Mean-field theory and entanglement in the XY model in a field on a triangle with a tail

Each site has a spin ½ with Pauli matrices X, Y, Z, and a string is a product of these. Is the lowest energy of a product of single-site states also a lower bound on the lowest eigenvalue E₀?
  (a) H = −2X₁X₂ − 2X₁X₃ − 2X₂X₃ − 3X₃X₄ − 3Y₁Y₂ − Y₁Y₃ − Y₂Y₃ − Y₃Y₄ − 3Z₁ − 3Z₂ − Z₃ − Z₄
  (b) H = 2X₁X₂ − X₁X₃ − X₂X₃ + 2X₃X₄ − Y₁Y₂ − Y₁Y₃ − Y₂Y₃ − Y₃Y₄ − Z₁ − Z₂ − 5Z₃ − 2Z₄

Bounds are rounded outwards (lower ones down, upper ones up). Percentages come from the rounded numbers as printed.

(a) Such a product, with Bloch vectors (xᵢ, yᵢ, zᵢ), has the energy E = −2x₁x₂ − 2x₁x₃ − 2x₂x₃ − 3x₃x₄ − 3y₁y₂ − y₁y₃ − y₂y₃ − y₃y₄ − 3z₁ − 3z₂ − z₃ − z₄. Each vector has length at most 1, so with one Lagrange multiplier for each site,
  L = 5(x₁² + y₁² + z₁²) + 5(x₂² + y₂² + z₂²) + 6(x₃² + y₃² + z₃²) + (7/2)(x₄² + y₄² + z₄²) ≤ 39/2,
and completing the squares gives
  2E + L + 851/210 = (1/5)(5z₁ − 3)² + (1/5)(5z₂ − 3)² + (1/6)(6z₃ − 1)² + (1/14)(−6x₃ + 7x₄)² + (1/14)(−2y₃ + 7y₄)² + (1/14)(7z₄ − 2)² + (1/5)(5x₁ − 2x₂ − 2x₃)² + (7/15)(3x₂ − 2x₃)² + (16/21)x₃² + (1/5)(5y₁ − 3y₂ − y₃)² + (4/5)(2y₂ − y₃)² + (33/7)y₃².
So every product of single-site states, and every mixture of them, has E ≥ −(39/2 + 851/210)/2 = −2473/210 ≥ −11.7762.

Now allow entanglement, and start from the state with Z₁ = Z₂ = X₃X₄ = Y₃Y₄ = 1. With c = cos θ and s = sin θ, U = exp(iθG/2) has U†PU = cP + i·sPG if P anticommutes with G. Apply U in turn for
  G = Y₁X₃, c₁ = 15/17, s₁ = −8/17
  G = Y₂X₃, c₂ = 4/5, s₂ = −3/5
  G = X₁Z₃Y₄, c₃ = 24/25, s₃ = 7/25
  G = X₃Y₄, c₄ = 12/13, s₄ = 5/13
Only products of the fixed strings have nonzero means in the starting state, so ⟨X₁X₂⟩ = s₁s₂ = 24/85, ⟨X₁X₃⟩ = −s₁c₃ + c₁c₂s₃ = 276/425, ⟨X₂X₃⟩ = −s₂c₃ = 72/125, ⟨X₃X₄⟩ = c₄ = 12/13, ⟨Y₁Y₂⟩ = −s₂s₃ = 21/125, ⟨Y₁Y₃⟩ = −s₁c₂c₃s₄ + c₁s₃s₄ = 1293/5525, ⟨Y₂Y₃⟩ = −c₁s₂s₄ = 45/221, ⟨Y₃Y₄⟩ = c₁c₂c₃c₄ + s₁s₃c₄ = 2784/5525, ⟨Z₁⟩ = c₁c₃ + s₁c₂s₃ = 1576/2125, ⟨Z₂⟩ = c₂ = 4/5, ⟨Z₃⟩ = −c₁c₂c₃s₄ − s₁s₃s₄ = −232/1105, ⟨Z₄⟩ = s₄ = 5/13. This gives ⟨H⟩ = −2·(24/85) − 2·(276/425) − 2·(72/125) − 3·(12/13) − 3·(21/125) − 1293/5525 − 45/221 − 2784/5525 − 3·(1576/2125) − 3·(4/5) + 232/1105 − 5/13 ≤ −12.0299. That is 2.2% deeper than the bound on products. So mean-field theory gives no lower bound, and every ground state is entangled.

On any set of mutually anticommuting strings P, Σ⟨P⟩² ≤ 1, because the operator Σ⟨P⟩P has the mean Σ⟨P⟩² and squares to that same number. These inequalities can be added with weights. The weighted sets
  5 × {X₁X₃, Y₁Y₂, Z₁}
  8 × {X₂X₃, Y₁Y₂, Z₂}
  5 × {X₁X₂, Y₁Y₃, Z₁}
  2 × {X₁X₂, Y₂Y₃, Z₂}
  4 × {X₃X₄, Y₂Y₃, Z₃}
  4 × {X₃X₄, Z₄}
  3 × {X₁X₃, Y₃Y₄, Z₃}
add up to 7⟨X₁X₂⟩² + 8⟨X₁X₃⟩² + 8⟨X₂X₃⟩² + 8⟨X₃X₄⟩² + 13⟨Y₁Y₂⟩² + 5⟨Y₁Y₃⟩² + 6⟨Y₂Y₃⟩² + 3⟨Y₃Y₄⟩² + 10⟨Z₁⟩² + 10⟨Z₂⟩² + 7⟨Z₃⟩² + 4⟨Z₄⟩² ≤ 31. By Cauchy–Schwarz, with each squared coupling divided by its coefficient in that sum,
  ⟨H⟩² ≤ 31·(4/7 + 4/8 + 4/8 + 9/8 + 9/13 + 1/5 + 1/6 + 1/3 + 9/10 + 9/10 + 1/7 + 1/4) = 141763/728,
so all states have ⟨H⟩ ≥ −13.9546.

Hence −13.9546 ≤ E₀ ≤ −12.0299, a gap of 16% of the trial energy's depth below the spectrum's mean (at 0). Numerically (uncertified) E₀ ≈ −12.4777, so the lower bound has 77% of the slack.

(b) Here E = 2x₁x₂ − x₁x₃ − x₂x₃ + 2x₃x₄ − y₁y₂ − y₁y₃ − y₂y₃ − y₃y₄ − z₁ − z₂ − 5z₃ − 2z₄. With
  L = 2(x₁² + y₁² + z₁²) + 2(x₂² + y₂² + z₂²) + 5(x₃² + y₃² + z₃²) + 2(x₄² + y₄² + z₄²) ≤ 11,
we have
  2E + L + 8 = 2(x₃ + x₄)² + 5(z₃ − 1)² + 2(z₄ − 1)² + (1/2)(−y₃ + 2y₄)² + (1/2)(2z₁ − 1)² + (1/2)(2z₂ − 1)² + (1/2)(2x₁ + 2x₂ − x₃)² + (5/2)x₃² + (1/2)(2y₁ − y₂ − y₃)² + (3/2)(y₂ − y₃)² + (5/2)y₃².
So every product of single-site states has E ≥ −(11 + 8)/2 = −19/2 = −9.5.

Now allow entanglement, and take these blocks side by side (unnormalized, with Z = 1 on ↑):
  2|↑↑⟩ − |↓↓⟩ on sites 1 and 2, with ⟨X₁⟩ = ⟨Y₁⟩ = ⟨X₂⟩ = ⟨Y₂⟩ = 0, ⟨Z₁⟩ = ⟨Z₂⟩ = 3/5, ⟨X₁X₂⟩ = −4/5, ⟨Y₁Y₂⟩ = 4/5
  5|↑↑⟩ − |↓↓⟩ on sites 3 and 4, with ⟨X₃⟩ = ⟨Y₃⟩ = 0, ⟨Z₃⟩ = ⟨Z₄⟩ = 12/13, ⟨X₃X₄⟩ = −5/13, ⟨Y₃Y₄⟩ = 5/13
A term's mean is the product of its parts' means in the blocks. This gives ⟨H⟩ = 2·(−4/5) + 2·(−5/13) − 4/5 − 5/13 − 3/5 − 3/5 − 5·(12/13) − 2·(12/13) = −729/65 ≤ −11.2153. That is 18% deeper than the bound on products, so the ground state is entangled.

The weighted sets
  3 × {X₂X₃, Y₁Y₂, Z₂}
  4 × {X₁X₂, Y₁Y₃, Z₁}
  1 × {X₂X₃, Y₁Y₃, Z₃}
  1 × {X₁X₂, Y₂Y₃, Z₂}
  1 × {X₃X₄, Y₁Y₃, Z₃}
  5 × {X₃X₄, Y₂Y₃, Z₃}
  5 × {X₃X₄, Z₄}
  5 × {X₁X₃, Y₃Y₄, Z₃}
  1 × {X₂X₃, Y₃Y₄, Z₃}
add up to 5⟨X₁X₂⟩² + 5⟨X₁X₃⟩² + 5⟨X₂X₃⟩² + 11⟨X₃X₄⟩² + 3⟨Y₁Y₂⟩² + 6⟨Y₁Y₃⟩² + 6⟨Y₂Y₃⟩² + 6⟨Y₃Y₄⟩² + 4⟨Z₁⟩² + 4⟨Z₂⟩² + 13⟨Z₃⟩² + 5⟨Z₄⟩² ≤ 26. By Cauchy–Schwarz,
  ⟨H⟩² ≤ 26·(4/5 + 1/5 + 1/5 + 4/11 + 1/3 + 1/6 + 1/6 + 1/6 + 1/4 + 1/4 + 25/13 + 4/5) = 4822/33,
so all states have ⟨H⟩ ≥ −12.0881.

Hence −12.0881 ≤ E₀ ≤ −11.2153, a gap of 7.8% of the trial energy's depth below the spectrum's mean (at 0). Numerically E₀ ≈ −11.3573, so the lower bound has 84% of the slack.